Ground-state bootstrap of coupled anharmonic modes

On the whole of ℝ², with ħ = 1, H = ½(p_x² + p_y²) + V and
  V = −0.5x² + 0.1x⁴ − 0.5y² + y⁴ − 0.1xy² − 2y.
Bound the ground energy E₀ on both sides.

Bounds, including derived ones, are rounded outwards (lower ones down, upper ones up). Widths, growth factors and percentages come from the printed numbers, and keep two significant digits.

The partial derivatives of V are
  V_x = 0.4x³ − 0.1y² − x
  V_y = 4y³ − 0.2xy − y − 2
Stationarity, ⟨[H, O]⟩ = 0, gives
  O = xp_x: ⟨p_x²⟩ = 0.4⟨x⁴⟩ − 0.1⟨xy²⟩ − ⟨x²⟩
  O = yp_y: ⟨p_y²⟩ = 4⟨y⁴⟩ − 0.2⟨xy²⟩ − ⟨y²⟩ − 2⟨y⟩
  O = p_x: 0.4⟨x³⟩ − 0.1⟨y²⟩ − ⟨x⟩ = 0
  O = p_y: 4⟨y³⟩ − 0.2⟨xy⟩ − ⟨y⟩ − 2 = 0
So E₀ = ⟨ε⟩, with ε = 0.3x⁴ + 3y⁴ − 0.25xy² − x² − y² − 3y.

Every state has ⟨O†O⟩ ≥ 0, and the ground state also has ⟨O†[H, O]⟩ ≥ 0, as O cannot lower its energy. For O = ∂_x + W, with a polynomial W, these are ⟨P⟩ ≥ 0 and ⟨N⟩ ≥ 0, where
  P = xV_x + W² − W_x, N = ½V_xx − 2WV_x + 0.5|∇W|², and likewise in the other variables.

From below:
  O = ∂_x − 0.1 + 0.2x + 0.2y + 0.1x² − 0.2y²: P₁ = 0.41x⁴ − 0.04x²y² + 0.04y⁴ + 0.04x³ + 0.04x²y − 0.18xy² − 0.08y³ − 0.98x² + 0.08xy + 0.08y² − 0.24x − 0.04y − 0.19
  O = ∂_y − 1.1 − 0.1x + 0.7y + 1.1y²: P₂ = 5.21y⁴ − 0.42xy² + 1.54y³ + 0.01x² − 0.14xy − 2.93y² + 0.22x − 5.74y + 0.51
  ε − 0.5P₁ − 0.5P₂ = 0.095x⁴ + 0.02x²y² + 0.375y⁴ − 0.02x³ − 0.02x²y + 0.05xy² − 0.73y³ − 0.515x² + 0.03xy + 0.425y² + 0.01x − 0.11y − 0.16
This equals −0.98 + vᵀGv, where the positive pivots of G's Gaussian elimination show that it is a sum of squares:
  v = (y², x², y, x, 1), G = [0.375, 0.01, −0.365, 0.025, −0.036; 0.01, 0.095, −0.01, −0.01, −0.265; −0.365, −0.01, 0.497, 0.015, −0.055; 0.025, −0.01, 0.015, 0.015, 0.005; −0.036, −0.265, −0.055, 0.005, 0.82], pivots ≈ 0.38, 0.095, 0.14, 0.0012, 0.016
Hence E₀ ≥ −0.98.

From above:
  O = ∂_x + 0.9x: N₃ = −0.72x⁴ + 0.18xy² + 2.4x² − 0.095
  O = ∂_y + 2.8y: N₄ = −22.4y⁴ + 1.12xy² + 11.6y² − 0.1x + 11.2y + 3.42
  −ε − 0.42N₃ − 0.22N₄ − 0.49V_y = 0.0024x⁴ + 1.928y⁴ − 0.072xy² − 1.96y³ − 0.008x² + 0.098xy − 1.552y² + 0.022x + 1.026y + 0.2675
This equals −0.4 + vᵀGv:
  v = (y², x², y, x, 1), G = [1.928, 0, −0.98, −0.036, −1.07; 0, 0.0024, 0, 0, −0.0103; −0.98, 0, 0.588, 0.049, 0.513; −0.036, 0, 0.049, 0.0126, 0.011; −1.07, −0.0103, 0.513, 0.011, 0.6675], pivots ≈ 1.9, 0.0024, 0.090, 0.0014, 0.017
Hence E₀ ≤ 0.4.

Give weight 1 to x and y and weight 2 to each momentum. Both conditions, for all O up to a total weight, and stationarity, for products of two such O, form a semidefinite program in the moments. Its least and greatest ⟨H⟩ bound E₀, and its duals are checked exactly. The width between the bounds is relative to the zero-point energy, E₀ − min V ≈ 1.91.

constraints | free moments | lower | upper | width | seconds
⟨V⟩ with position moments only | 14 | −2.3080 | none | — | 0.02
weight 2, without ⟨O†[H, O]⟩ ≥ 0 | 11 | −0.86 | none | — | 0.03
weight 2 (8 operators) | 17 | −0.86 | 0.28 | 0.60 | 0.04
weight 3 (16 operators) | 35 | −0.432 | −0.22 | 0.11 | 0.1
weight 4 (30 operators) | 52 | −0.39623 | −0.338 | 0.030 | 0.4
weight 5 (50 operators) | 85 | −0.3957063 | −0.3931 | 0.0014 | 3
weight 6 (80 operators) | 115 | −0.39569903 | −0.395674 | 1.3×10⁻⁵ | 15
weight 7 (120 operators) | 167 | −0.39569884 | −0.39569876 | 4.2×10⁻⁸ | 68

Trial states give E₀ ≤ −0.3942 (Hartree product) and E₀ ≤ −0.39569883 (44 oscillator states a variable). The bootstrap's upper bound passes the first at weight 6.

With constraints left out at weight 5, each bound's distance from the opposite end of the best interval, [−0.39569884, −0.39569883], grows by the factor in brackets:

restriction | lower | upper
momenta appear in no product | −0.425 (×3900) | −0.03 (×140)
no O above weight 2 mixes variables | −0.395784 (×11) | −0.3911 (×1.8)
⟨O†[H, O]⟩ ≥ 0 only to weight 4, stationarity kept | −0.39623 (×71) | −0.338 (×22)
⟨O†O⟩ only to weight 4 | −0.395793 (×13) | −0.380 (×6.0)
no O of weight 5 acts on x | −0.39618 (×64) | −0.339 (×22)

The same constraints bound other means. The further columns are uncertified.

mean of | certified at weight 5 | a loose optimum at weight 2, without ⟨O†[H, O]⟩ ≥ 0 | Hartree product state
x | [0.564, 0.580] | 0.028 | 0.57
y | [0.65948, 0.65982] | 0.60 | 0.66
x² | [1.5748, 1.5812] | 2.60 | 1.57
y² | [0.65446, 0.65487] | 0.60 | 0.65
xy | [0.394, 0.405] | 0.084 | 0.38
x⁴ | [4.860, 4.894] | 6.76 | 4.85
p_x² | [0.3295, 0.3357] | 0.097 | 0.33

The covariance of x and y is in [0.011, 0.034], so they are correlated. The variance of x is at least 1.238, so the dipole sum rule makes its polarizability at least 4 × 1.238² ≥ 6.130. A Gaussian with variances 0.51 and 0.19, centred at (1.1, 0.68), gives E₀ ≤ −0.271, above the best upper bound by 6.5% of the zero-point energy.